Stability against breakup of t t π⁻ μ⁻

Four point charges move in continuous three-dimensional space, with H = Σ pᵢ²/2mᵢ + Σᵢ<ⱼ qᵢqⱼ/rᵢⱼ and ħ = 1. Particles 1 to 4 are t, t, π⁻, μ⁻, with charges +1, +1, −1, −1 and masses 26.58, 26.58, 1.321, 1 in muon masses, so that energies are in muonic hartree. Only Coulomb forces act, and nothing decays. E is the bottom of the spectrum, at zero total momentum, with identical particles symmetric in space. Labels such as 13 name groups of particles. Is there a bound state, and by how much?

All bounds are rounded outwards (lower ones down, upper ones up), with T and the required −V rounded up. Percentages come from the printed numbers and, except the first trial function's, are rounded down.

By the HVZ theorem the continuum starts at the lowest breakup into two fragments. A trial energy proves binding only against lower bounds on those. A fragment with no attraction counts as 0, and a pair with attraction −g/r and ν = 1/mᵢ + 1/mⱼ has −g²/(2ν). Triples are bounded below by a verified local energy (Barta) or by their pairs. Upper bounds come from Gaussians or from their own breakups. Rounded outwards:
13 (t π⁻), 23: g = 1, ν = 1/26.58 + 1/1.321, energy [−0.62923, −0.62922]
14 (t μ⁻), 24: g = 1, ν = 1/26.58 + 1, energy [−0.48188, −0.48187]
123 (t t π⁻): [−0.71018, −0.70839], at least 12% below its pair 13
124 (t t μ⁻): [−0.54797, −0.54636], at least 13% below its pair 14
134 (t π⁻ μ⁻), 234: [−0.63243, −0.62922], not shown to be below its pair 13

The breakups, up to symmetry, are:
fragments | their charges | energy
13 + 24 | 0, 0 | [−1.11111, −1.11109]
123 + 4 | +1, −1 | [−0.71018, −0.70839]
134 + 2 | −1, +1 | [−0.63243, −0.62922]
124 + 3 | +1, −1 | [−0.54797, −0.54636]
12 + 34 | +2, −2 | 0
The lowest is 13 + 24.

A first trial function is exp(−Σ aᵢⱼrᵢⱼ²), with a₁₃ = a₂₃ = 0.20, a₁₄ = a₂₄ = 0.11 and the rest zero. Its kinetic energy is (3/2)Σaν ≈ (3/2)(2 × 0.20 × 0.7946 + 2 × 0.11 × 1.038) ≈ 0.819. Each ⟨1/r⟩ is √(8/(πΩ)), where Ω is the pair's resistance in a network of conductances aᵢⱼ: Ω₁₂ = 6.452, Ω₁₃ = Ω₂₃ = 4.113, Ω₁₄ = Ω₂₄ = 6.158, Ω₃₄ = 7.045. The potential energy is 0.6282 − 2 × 0.7868 − 2 × 0.6431 + 0.6012 ≈ −1.630. The total, about −0.811, is 27% short of −1.11111.

Sums of such Gaussians, symmetrized and with every aᵢⱼ locally optimized as a random search adds terms, under a growing cap on their widths, give in ball arithmetic the upper bounds U. Margins are relative, and rounded down.
Gaussians | U | margin below −1.11111 | seconds
1 | −0.967 | −13.0% | 0.03
3 | −1.114 | 0.260% | 0.08
8 | −1.193 | 7.37% | 0.3
20 | −1.21997 | 9.79% | 1.1
60 | −1.22399 | 10.1% | 2.8
200 | −1.22428 | 10.1% | 13

U first passes −1.11111 with three Gaussians. The system is bound, by at least 0.113. A separate comparison with the clamped-nuclei curve of H₂ gives E ≥ −1.4301, so the binding energy is at most 0.320.

In the last trial state (⟨1/r⟩ is rounded so as to raise the energy, and ⟨r⟩ is uncertified):
pairs | qᵢqⱼ | ⟨1/r⟩ | ⟨r⟩ | ⟨r⟩ of the pair alone
12 | +1 | 0.67689 | 1.65 | –
13, 23 | −1 | 1.0209 | 1.46 | 1.19
14, 24 | −1 | 0.83053 | 1.75 | 1.56
34 | +1 | 0.57750 | 2.23 | –
Its potential energy is thus V ≤ −2.4484, and its kinetic energy is found to be T ≤ 1.0982/m₁ + 1.0982/m₂ + 0.84602/m₃ + 0.50122/m₄. For other masses the same state, best dilated, gives E ≤ −V²/(4T). That proves binding if it's below each breakup whose fragments don't have opposite charges, since a 1/r tail binds any that do. For example:
change | T | E ≤ | those breakups ≥ | verdict
m₁ × 0.8 | 1.2347 | −1.2137 | −1.1068 (14 + 23) | bound
m₁ × 1.25 | 1.2161 | −1.2323 | −1.1172 (13 + 24) | bound
m₃ × 0.8 | 1.3845 | −1.0824 | −0.9901 (13 + 24) | bound
m₃ × 1.25 | 1.0963 | −1.3670 | −1.2593 (13 + 24) | bound
m₄ × 0.8 | 1.3496 | −1.1104 | −1.0176 (13 + 24) | bound
m₄ × 1.25 | 1.1241 | −1.3332 | −1.2262 (13 + 24) | bound
m₁ and m₂ × 0.8 | 1.2450 | −1.2037 | −1.0995 (13 + 24) | bound
m₁ and m₂ × 1.25 | 1.2078 | −1.2408 | −1.1207 (13 + 24) | bound
At the original masses it's enough that −V ≥ 2.3327 > √(4 × 1.2243 × 1.11111). The repulsions add up to at most 1.255 and can only raise thresholds, so they could all be 9.2% stronger.

Suppose that only one level of the trial state's symmetry lay below ρ = −1.11111, which isn't proved. With the state's variance of 0.0280 and ρ − U ≥ 0.113, Temple's inequality would give E ≥ −1.2242808 − 0.0280/0.113 ≥ −1.473, no better than −1.4301. A further calculation, which weights the residual by the inverse kinetic energy (Lehmann and Goerisch), would give −1.224534. Without the hypothesis, this shows only that some level lies between that value and ρ.